Bottom of the lowest band, from local energies, in a hexagonal lattice with space group P31c

A particle in the infinite continuum has H = −∇² + V, where

V = −0.4 C₁ − 0.1 C₂
C₁ = [sin x − sin y − sin(x − y)] sin z
C₂ = sin(2x − y + 2z) − sin(x − 2y − 2z) − sin(x + y − 2z)

The coordinates are the phases bᵢ·r of the cell's reciprocal basis, so ∇² = ∂x² + ∂x∂y + ∂y² + 0.5∂z², with energies in units of ħ²b₁²/2m. Reciprocal vectors G = (h, j, l) have integer entries, and |G|² = h² + hj + j² + 0.5l². Bound the least energy E₀, which is measured from V's mean.

Bounds and percentage ranges are rounded outwards (lower limits down, upper ones up). Percentages come from the printed numbers.

Term by term V ≥ −(0.4×3 + 0.1×3) = −1.5, and subdividing the cell proves V ≥ v = −1.18. To improve on E₀ ≥ −1.18, write H = (∇ + ∇S)†·(∇ + ∇S) + ε, with S real and periodic. Here ε = V + ∇²S − |∇S|² is the local energy of exp(−S). The first term is nonnegative and annihilates exp(−S), so min ε ≤ E₀ ≤ max ε (Barta).

Build S from C₁ and C₂. Each symmetrized wave C below has −∇²C = tC, so its coefficient in ∇Cᵢ·∇Cⱼ is that in CᵢCⱼ times (tᵢ + tⱼ − t)/2.

wave | t | size at most
C₁ | 1.5 | 3
C₂ | 5 | 3
C₃ = cos x + cos y + cos(x − y) | 1 | 3
C₄ = [sin x − sin y − sin(x − y)] cos z | 1.5 | 3
C₅ = cos 2z | 2 | 1
C₆ = cos(2x − y) + cos(x − 2y) + cos(x + y) | 3 | 3
C₇ = [cos x + cos y + cos(x − y)] cos 2z | 3 | 3
C₈ = cos 2x + cos 2y + cos(2x − 2y) | 4 | 3
C₉ = [sin 2x − sin 2y − sin(2x − 2y)] cos z | 4.5 | 3
C₁₀ = cos(2x − y + 2z) + cos(x − 2y − 2z) + cos(x + y − 2z) | 5 | 3
C₁₁ = cos(2x − y − 2z) + cos(x − 2y + 2z) + cos(x + y + 2z) | 5 | 3
C₁₂ = [sin x − sin y − sin(x − y)] cos 3z | 5.5 | 3
C₁₃ = [cos 2x + cos 2y + cos(2x − 2y)] cos 2z | 6 | 3
C₁₄ = sin(3x − 2y + z) − sin(3x − y + z) + sin(2x − 3y − z) − sin(2x + y − z) − sin(x − 3y − z) + sin(x + 2y − z) | 7.5 | 6
C₁₅ = [sin 2x − sin 2y − sin(2x − 2y)] cos 3z | 8.5 | 3
C₁₆ = cos 3x + cos 3y + cos(3x − 3y) | 9 | 3
C₁₇ = cos(2x − y − 4z) + cos(x − 2y + 4z) + cos(x + y + 4z) | 11 | 3
C₁₈ = sin(3x − 2y + 3z) − sin(3x − y + 3z) + sin(2x − 3y − 3z) − sin(2x + y − 3z) − sin(x − 3y − 3z) + sin(x + 2y − 3z) | 11.5 | 6
C₁₉ = cos(4x − 2y + 4z) + cos(2x − 4y − 4z) + cos(2x + 2y − 4z) | 20 | 3

C₁² = 3/4 − (1/2) C₃ − (3/4) C₅ + (1/2) C₆ + (1/2) C₇ − (1/4) C₈ − (1/4) C₁₀ − (1/4) C₁₁ + (1/4) C₁₃, so |∇C₁|² = 9/8 − (1/2) C₃ − (3/8) C₅ + (1/8) C₈ + (1/4) C₁₀ + (1/4) C₁₁ − (3/8) C₁₃
C₁C₂ = (1/2) C₄ − (1/2) C₉ − (1/2) C₁₂ − (1/4) C₁₄ + (1/2) C₁₅ + (1/4) C₁₈, so ∇C₁·∇C₂ = (5/4) C₄ − (1/2) C₉ − (1/4) C₁₂ + (1/8) C₁₄ − (1/2) C₁₅ − (5/8) C₁₈
C₂² = 3/2 + C₁₆ − C₁₇ − (1/2) C₁₉, so |∇C₂|² = 15/2 + (1/2) C₁₆ + (1/2) C₁₇ + (5/2) C₁₉

For S = s₁C₁ + s₂C₂, ε has mean −1.125 s₁² − 7.5 s₂², and its terms include C₁ times −0.4 − 1.5 s₁ and C₂ times −0.1 − 5 s₂.

The coefficients −4/15 and −0.02 would make ∇²S cancel V. Tuned for a term-by-term estimate, S = −0.26 C₁ − 0.02 C₂ gives
ε = −0.07905 − 0.01 C₁ + 0.0338 C₃ − 0.013 C₄ + 0.02535 C₅ − 0.00845 C₈ + 0.0052 C₉ − 0.0169 C₁₀ − 0.0169 C₁₁ + 0.0026 C₁₂ + 0.02535 C₁₃ − 0.0013 C₁₄ + 0.0052 C₁₅ − 0.0002 C₁₆ − 0.0002 C₁₇ + 0.0065 C₁₈ − 0.001 C₁₉.
The waves add up to at most 0.48855 in size, so E₀ ≥ −0.5676.

Tuned for the true minimum, S = −0.22 C₁ − 0.021 C₂ gives
ε = −0.0577575 − 0.07 C₁ + 0.005 C₂ + 0.0242 C₃ − 0.01155 C₄ + 0.01815 C₅ − 0.00605 C₈ + 0.00462 C₉ − 0.0121 C₁₀ − 0.0121 C₁₁ + 0.00231 C₁₂ + 0.01815 C₁₃ − 0.001155 C₁₄ + 0.00462 C₁₅ − 0.0002205 C₁₆ − 0.0002205 C₁₇ + 0.005775 C₁₈ − 0.0011025 C₁₉.
Subdivision proves −0.2590 ≤ ε ≤ 0.176 everywhere.

Since min ε is concave in S, it can be maximized numerically, and then proved by subdivision. The listed waves join S in order of their terms' sizes in the last ε above. The shortfall is measured from the upper end of −0.0873 ≤ E₀ ≤ −0.0872, which Ritz's method and a Schur complement give in 408 fully symmetric functions (the ground state is positive, so it has that symmetry).

waves in S | rounded coefficients of C₁, C₂ | E₀ ≥ | relative shortfall | time
C₁ and C₂ | −0.22, −0.021 | −0.2580 | 196% | 48 ms
+ C₃, C₁₃ | −0.23, −0.018 | −0.1927 | 121% | 0.2 s
+ C₄, C₁₀, C₁₁ | −0.26, −0.018 | −0.1430 | 64% | 0.3 s
+ C₅, C₈, C₉, C₁₅, C₁₈ | −0.26, −0.019 | −0.1153 | 32% | 2.3 s
+ C₆, C₇, C₁₂, C₁₄, C₁₆, C₁₇, C₁₉ | −0.26, −0.019 | −0.1097 | 26% | 0.8 s
+ 19 more from the previous row's ε | −0.26, −0.019 | −0.1040 | 19% | 1.7 s

Add one wave to C₁ and C₂ and optimize again, for six of the 17 others. C₃ with a rounded coefficient of 0.055 gives E₀ ≥ −0.1971 (removing 36% of the shortfall), C₄ with −0.024 gives −0.2393 (11%), C₁₀ with −0.0051 gives −0.2255 (19%), C₁₁ with −0.0052 gives −0.2262 (19%), C₁₃ with 0.011 gives −0.2015 (33%) and C₁₈ with 0.00069 gives −0.2369 (12%).

Second-order perturbation theory gives −0.4²×(3/4)/1.5 − 0.1²×(3/2)/5 ≈ −0.08300, which is provably too high, by 4.8% to 5.0% of |E₀|.